Partition function of an Ising spin glass on a 4×4 cylinder

Spins σ = ±1 on sites a to p have H = −ΣJσσ′ over 28 bonds.
J = 1: bc, bf, cg, co, dh, gk, jn, kl, op
J = −1: ab, ae, am, cd, dp, ei, hl, ij, lp, mn
J = 3: ef, fg, fj, im, no
J = −3: bn, gh, jk, ko
Bound ln Z at kT = 3.

Bounds are rounded outwards (lower ones down, upper ones up), and the gaps between them come from the printed numbers.

As a trial state, keep only the tree am, bn, cg, dh, ef, fg, fj, gh, ij, im, jk, ko, lp, no, op. Correlations multiply along it, with t₁ = tanh(1/3) = 0.3215 and t₃ = tanh(1) = 0.7616, so the other bonds' J⟨σσ⟩ are: ab via mijkon, t₁²t₃⁵; ae via mijf, −t₁²t₃³; bc via nokjfg, −t₁t₃⁶; bf via nokj, −t₃⁵; cd via gh, t₁²t₃; co via gfjk, t₁t₃⁴; dp via hgfjko, t₁²t₃⁵; ei via fj, t₁t₃²; gk via fj, −t₃³; hl via gfjkop, −t₁²t₃⁵; jn via ko, t₃³; kl via op, t₁²t₃; mn via ijko, t₁t₃⁴. Gibbs–Bogoliubov adds (2t₁²t₃ + t₁t₃² − t₁²t₃³ + 2t₁t₃⁴ − t₃⁵ + t₁²t₃⁵ − t₁t₃⁶)/T to 16 ln 2 + 6 ln cosh(1/3) + 9 ln cosh(1), so ln Z ≥ 15.395. Retuning the tree's correlations gives 15.495, with ij moving most, to −0.58.

If a random tree contains each bond with probability ρ, then H is the mean of tree models with couplings J/ρ, and convexity bounds ln Z from above. With the two trees
ab, ae, co, dh, ei, fg, fj, gh, gk, hl, ij, im, ko, lp, no
am, bc, bf, bn, cd, cg, dp, ef, gh, im, jk, jn, kl, mn, op
equally likely, ln Z ≤ 16 ln 2 + (19/2) ln cosh(2/3) + (7/2) ln cosh(2) + 2 ln cosh(1) ≤ 18.567. Weighting all spanning trees by Π|J| makes ρ = |J| times the effective resistance: it runs from about 0.30 on jn to about 0.79 on im. The unrounded values give 18.247.

Any n sites can hold Σρ ≤ n − 1, and within that limit the best ρ evens out |J|/ρ. Taking the densest part each time, and then contracting it, gives the bonds among b, f, g, j, k, n, o, with Σ|J| = 21 for six tree bonds; then ab, ae, am, bc, cg, co, ef, ei, gh, ij, im, mn, with Σ|J| = 18 for six tree bonds; then the rest, with Σ|J| = 7 for three tree bonds. So ln Z ≤ 16 ln 2 + 6 ln cosh(7/6) + 6 ln cosh(1) + 3 ln cosh(7/9) ≤ 17.918, whatever the signs.

Splitting Z by the relative signs of some spins merges them into one, which feels the sum of their fields. Each line bounds one branch's ln Z with its own best ρ, after any constant ΣJσσ′/T among the merged spins.
g = j: field c + 6f − 3h − i − 2k + n; 15 ln 2 + ln cosh(2) + 4 ln cosh(13/12) + 6 ln cosh(1) + 3 ln cosh(7/9) ≤ 17.1479
g = −j: field c − 3h + i + 4k − n; 15 ln 2 + ln cosh(4/3) + 2 ln cosh(7/6) + 5 ln cosh(1) + 6 ln cosh(7/9) ≤ 16.0625
g = j = b: field −a + 2c + 7f − 3h − i − 2k − 2n; 14 ln 2 + ln cosh(7/3) + 3 ln cosh(10/9) + 6 ln cosh(1) + 3 ln cosh(7/9) ≤ 16.348
g = j = −b: field a + 5f − 3h − i − 2k + 4n; 14 ln 2 + ln cosh(5/3) + 3 ln cosh(4/3) + 5 ln cosh(1) + 4 ln cosh(2/3) ≤ 15.834
g = −j = b: field −a + 2c + f − 3h + i + 4k − 4n; 14 ln 2 + 3 ln cosh(14/9) + 4 ln cosh(1) + 6 ln cosh(7/9) ≤ 15.814
g = −j = −b: field a − f − 3h + i + 4k + 2n; 14 ln 2 + 3 ln cosh(4/3) + 3 ln cosh(1) + 3 ln cosh(7/9) + 4 ln cosh(2/3) ≤ 14.786
The table sums Z over these branches and those of further splits, giving each its own retuned tree for the lower bound. The spins are picked greedily for the upper bound, in an untimed search. Gaps are relative to ln Z − 16 ln 2, which by enumeration is 4.868.
spins merged | ln Z ≥ | ln Z ≤ | gap | time
gj | 15.588 | 17.439 | 38% | 0.2 s
gjb | 15.670 | 17.221 | 32% | 0.3 s
gjbo | 15.749 | 16.737 | 20% | 0.5 s
gjboe | 15.803 | 16.492 | 14% | 0.9 s
gjboel | 15.861 | 16.271 | 8.4% | 1 s
gjboelm | 15.901 | 16.102 | 4.1% | 2 s
gjboelmd | 15.957 | 15.958 | 0.021% | 0.6 s

Of 16 rings of 4 bonds, aeim, bcon, bfjn, cgko, dhlp and fgkj are frustrated. Enumeration gives the levels −36 (×2), −34 (×8), −32 (×18), −30 (×50), … and ln Z = 15.958. Bethe's choice ρ = 1 gives 16.031, which the bounds already show to be too high. At other temperatures, without branching, ln Z is bounded as follows.
T | tree ≥ | exact | reweighted ≤
12 | 11.39 | 11.43 | 11.59
6 | 12.26 | 12.43 | 13.01
3/2 | 25.57 | 25.97 | 31.66
3/4 | 48.90 | 48.98 | 62.04